Symmetry sectors of spinless fermions on two tetrahedra that share an edge

The bonds ⟨ij⟩ are 1–2, 1–3, 1–4, 2–3, 2–4, 3–4, 3–5, 3–6, 4–5, 4–6, 5–6. N fermions have H = Σ [V nᵢnⱼ − t(cᵢ†cⱼ + cⱼ†cᵢ)]. Enclose the lowest eigenvalue E₀, and find its symmetry, for
  (a) N = 4; t = −1 on 1–2, 5–6 and 1 elsewhere; V = 2 on 1–2, 5–6 and 3 elsewhere
  (b) N = 4; t = 1; V = 2
  (c) N = 4; t = −1; V = 3 on 1–2, 3–4, 5–6 and −4 elsewhere

The distance from E₀ to the levels of any other sector is rounded down.

(a) Label each site by its occupation, and order the creation operators by site. A symmetry relabels them, and reordering gives a sign. Split the 15 states by their signs under the site swap (1 2)(3 4)(5 6), the site swap (1 5)(2 6)(3 4) and the site swap (1 6)(2 5)(3 4). In a sector, the amplitudes of a few configurations fix the rest, and each row below gives Hψ at one of them.

Sector (+ + +), on 111010, 110011: [[9, 1], [8, 4]]. Its characteristic polynomial is x² − 13x + 28. The lowest root is 13/2 − √57/2 ≈ 2.7251.

Sector (+ + −), on 111100, 111010, 101110: [[17, −4, 0], [−1, 13, 1], [0, 4, 15]]. Each diagonal entry, less the sizes of the rest of its row, gives the start of a Gershgorin disc: 13, 11, 11. So no level is below 11.

Sector (+ − +), on 111100, 111010, 101101: [[17, −4, 0], [−1, 13, 1], [0, 4, 15]]. Gershgorin's discs start at 13, 11, 11. So no level is below 11.

Sector (+ − −), on 111010: one level, 9.

Sector (− + +), on 111010, 101110, 101101: [[11, 1, −1], [4, 15, 2], [−4, 2, 15]]. Gershgorin's discs start at 9, 9, 9. So no level is below 9.

Sector (− + −), on 111010: one level, 11.

Sector (− − +), on 111010: one level, 11.

Sector (− − −), on 111010: one level, 11.

So E₀ = 13/2 − √57/2 ≈ 2.7251, in sector (+ + +). Every level of the other sectors is at least 6.27 higher.

(b) Split the 15 states by their signs under the site swap (1 2)(3 4)(5 6), the site swap (1 5)(2 6)(3 4) and the site swap (1 6)(2 5)(3 4).

Sector (+ + +), on 111010, 110011: [[8, 1], [8, 4]]. Its polynomial is x² − 12x + 24. The lowest root is 6 − 2√3 ≈ 2.5359.

Sector (+ + −), on 111100, 111010, 101110: [[12, −4, 0], [−1, 8, 1], [0, 4, 10]]. Gershgorin's discs start at 8, 6, 6. So no level is below 6.

Sector (+ − +), on 111100, 111010, 101101: [[12, −4, 0], [−1, 8, 1], [0, 4, 10]]. Gershgorin's discs start at 8, 6, 6. So no level is below 6.

Sector (+ − −), on 111010: one level, 8.

Sector (− + +), on 111010, 101110, 101101: [[10, 1, −1], [4, 10, −2], [−4, −2, 10]]. Gershgorin's discs start at 8, 4, 4. So no level is below 4.

Sector (− + −), on 111010: one level, 6.

Sector (− − +), on 111010: one level, 6.

Sector (− − −), on 111010: one level, 10.

So E₀ = 6 − 2√3 ≈ 2.5359, in sector (+ + +). Every level of the other sectors is at least 1.46 higher.

(c) Split the 15 states by their signs under the site swap (1 2)(3 4)(5 6), the site swap (1 5)(2 6)(3 4) and the site swap (1 6)(2 5)(3 4).

Sector (+ + +), on 111010, 110011: [[−9, −1], [−8, 6]]. Gershgorin's discs start at −10, −2. So no level is below −10.

Sector (+ + −), on 111100, 111010, 101110: [[−10, 4, 0], [1, −9, −1], [0, −4, −13]]. Its polynomial is x³ + 32x² + 329x + 1078 = (x + 7)(x + 11)(x + 14). The lowest root is −14.

Sector (+ − +), on 111100, 111010, 101101: [[−10, 4, 0], [1, −9, −1], [0, −4, −13]]. Its polynomial is that of (+ + −).

Sector (+ − −), on 111010: one level, −9.

Sector (− + +), on 111010, 101110, 101101: [[−11, −1, 1], [−4, −13, 2], [4, 2, −13]]. Its polynomial is x³ + 37x² + 443x + 1727 = (x + 11)(x² + 26x + 157). The lowest root is −13 − 2√3 ≈ −16.4641.

Sector (− + −), on 111010: one level, −7.

Sector (− − +), on 111010: one level, −7.

Sector (− − −), on 111010: one level, −11.

So E₀ = −13 − 2√3 ≈ −16.4641, in sector (− + +). Every level of the other sectors is at least 2.46 higher. A bound from the fully symmetric sector alone would have been false.